Weighted clusters for the mixed-spin (1, 1/2) XXZ model on a bond-depleted square lattice, J = (0.3, 1, 0.5), Δ = 3

Spins 1 (A and B sites) and 1/2 (C sites) sit on an infinite square lattice with 3/8 of its bonds removed. Its 2D cell has four sites (A, B1, B2, C), and A(1,0) is A shifted by (1,0) cells. Each cell's five bonds form three symmetry classes:
class 1, J₁ = 0.3: A–A(1,0) (making chains)
class 2, J₂ = 1: A–B1, A–B2 (making three-site paths)
class 3, J₃ = 0.5: B1–C, B2–C(0,−1) (making three-site paths)
H = Σ J (SˣᵢSˣⱼ + SʸᵢSʸⱼ + Δ SᶻᵢSᶻⱼ) counts each bond once, with Δ = 3 and ħ = 1. Bound the ground-state energy per site, e.

Bounds are rounded outwards (lower ones down, upper ones up), and the levels in the term-by-term sum down. Unless stated otherwise, gaps and percentages come from the printed numbers.

Let t₁, t₂, t₃ be the means of ⟨SˣSˣ + SʸSʸ⟩ over each class and z₁, z₂, z₃ those of ⟨SᶻSᶻ⟩ over each class. Then e = 0.075 t₁ + 0.5 t₂ + 0.25 t₃ + 0.225 z₁ + 1.5 z₂ + 0.75 z₃. One bond splits by its total Sᶻ, with levels −0.45 ± √0.3825, −0.9, −0.3, 0.3, 0.9 in class 1; −1.5 ± √4.25, −3, −1, 1, 3 in class 2; −0.375 ± √0.265625, 0.75 in class 3. Term by term, e ≥ −(1/4) × 1.0685 − (1/2) × 3.5616 − (1/2) × 0.8904 > −2.4932.

Any state bounds e from above. These repeat a unit along the given cell vectors, perhaps with commuting or disjoint gates on top, so that interval arithmetic can evaluate them on the infinite lattice.
optimized unit | repeated by | e ≤
eight unentangled spins | (2,0) (0,1) | −2.1 + 10⁻⁶
eight spins with 10 commuting gates exp(−iθSᶻSᶻ), one a bond, in local axes | (2,0) (0,1) | −2.1704
two 8-site clusters | (4,0) (2,−1) | −2.1657
one 8-site cluster joined by two 3-site and one 2-site gate | (2,0) (0,1) | −2.1726

For Anderson's cluster bound, spread one cell's total couplings, 0.3 for t₁, 2 for t₂, 1 for t₃, 0.9 for z₁, 6 for z₂ and 3 for z₃, over the matching terms in a cluster, to make an operator W. Averaged over its symmetry copies, ⟨W⟩ = 4e in the ground state, so e ≥ λ/4 for its lowest eigenvalue λ. The weights can be tuned, and other terms added with weights that cancel over equivalent places, since neither changes that average. These are four of 22 clusters tried with tuned weights, each the best trade-off of bound and simplicity in its size range:
I, B1 with its two neighbours and three further sites: B1, A, C, B2, A(1,0), A(−1,0)
II, B1 with its two neighbours and four further sites: B1, A, C, B2, B2(0,1), A(1,0), A(−1,0)
III, B1 with its two neighbours and five further sites: B1, A, C, B2, B2(0,1), C(0,−1), A(1,0), A(−1,0)
IV, a class-1 bond with four of its six neighbours and four further sites: A, A(1,0), B1, B2, B1(1,0), B2(1,0), C, C(1,0), C(0,−1), C(1,−1)

The table has certified lower bounds on e, with the number of free weights in brackets. The gap is from a row's best bound to the best trial state's energy, relative to that energy's magnitude, 2.1726.
cluster | sites | bonds by class | equal weights | tuned weights | added one- and two-site terms | added three-site terms | gap | seconds
I | 6 | 2+2+1 | −2.1970 | −2.1862 (2) | −2.1784 (8) | −2.1783 (24) | 0.26% | 0.6
II | 7 | 2+2+2 | −2.1910 | −2.1807 (4) | −2.1732 (11) | −2.1732 (29) | 0.028% | 2
III | 8 | 2+2+3 | −2.1863 | −2.1799 (6) | −2.1732 (19) | −2.1732 (65) | 0.028% | 4
IV | 10 | 1+4+4 | −2.1796 | none free | none free | not run | 0.32% | 0.8
On II, tuned weights close 56% of the gap from −2.1910, added one- and two-site terms 41% and added three-site terms none.

Number the sites of II from 1 to 7. Each row's terms share its weight evenly.
for | terms | equal weight | mean in a ground state of that W | tuned weight
t₁ | 2–6, 2–7 | 0.3 | −0.044 | 0.3
t₂ | 1–2 | 1 | −0.269 | 1.08
t₂ | 2–4 | 1 | −0.295 | 0.92
t₃ | 1–3 | 0.5 | −0.095 | 0.7
t₃ | 3–5 | 0.5 | −0.212 | 0.3
z₁ | 2–6, 2–7 | 0.9 | −0.958 | 0.9
z₂ | 1–2 | 3 | −0.955 | 5.99
z₂ | 2–4 | 3 | −0.960 | 0.01
z₃ | 1–3 | 1.5 | −0.466 | 3
z₃ | 3–5 | 1.5 | −0.484 | 0
Equal weights let t₃ be −0.212 on 3–5 but −0.095 on the equivalent 1–3. Tuning gives these two terms the weights 0.30 and 0.70, and both means become −0.101 in a mixture of the tuned W's lowest states. For total Sᶻ = 1/2, 3/2, 5/2, 7/2, 9/2, W's lowest levels are −8.7009, −8.7167, −8.7232, −8.7225, −6.8187, and no other sector goes below the least of them. With these rounded weights, interval Cholesky factorization proves W ≥ −8.7233, so e ≥ −2.1809. The table's −2.1807 comes from a separate certificate, with the weights tuned to seven decimals.

That optimum still tells apart operators that the lattice makes equivalent. Added terms equalize the sets (a) and (b) in turn, each the best of up to four tried, using two of the seven further free weights.
set | added terms | mean just before its turn | weight
(a) | (Sᶻ₂)² | 0.964 | −0.8
(a) | (Sᶻ₆)², (Sᶻ₇)² | 0.999 | 0.8
(b) | Sᶻ₁Sᶻ₆, Sᶻ₁Sᶻ₇ | 0.949 | −1.7
(b) | Sᶻ₄Sᶻ₆, Sᶻ₄Sᶻ₇ | 0.954 | 1.7
The ten earlier weights are now 0.3, 1.3, 0.7, 0.7, 0.3, 0.9, 4.2, 1.8, 3, 0. With this rounding, W ≥ −8.6959, so e ≥ −2.1740, a gain of 0.0069. With unrounded weights, the two steps bring 93% and 7% of the gain. The table's −2.1732 comes from a separate certificate, with all eleven free weights tuned to seven decimals.

The best lower bound is the table's entry for II with added one- and two-site terms, whose certificate isn't printed. So −2.1732 ≤ e ≤ −2.1726. Quantum Monte Carlo on 960 sites at temperature 1/20 gives an uncertified −2.1729 ± 0.0004.

Retuning cluster III, without added terms, at other values of Δ gives these bounds, beside some of its uncertified means:
Δ | e ≥ | z₁ | z₂ | z₃
0 | −0.7903 | −0.04 | −0.20 | −0.09
1 | −0.9627 | −0.24 | −0.49 | −0.24
2 | −1.5217 | −0.91 | −0.91 | −0.46
4 | −2.8596 | −0.98 | −0.98 | −0.49
5 | −3.5476 | −0.99 | −0.99 | −0.49
7 | −4.9339 | −0.99 | −0.99 | −0.50
Used as a trial state at another Δ, the original ground state has energy e + (0.075 z₁ + 0.5 z₂ + 0.25 z₃)(Δ − 3), which can't be below that row's bound. Since e ≤ −2.1726, Δ = 4 gives 0.075 z₁ + 0.5 z₂ + 0.25 z₃ ≥ (−2.8596 + 2.1726)/1 ≥ −0.687 and Δ = 2 gives 0.075 z₁ + 0.5 z₂ + 0.25 z₃ ≤ (−1.5217 + 2.1726)/(−1) ≤ −0.650.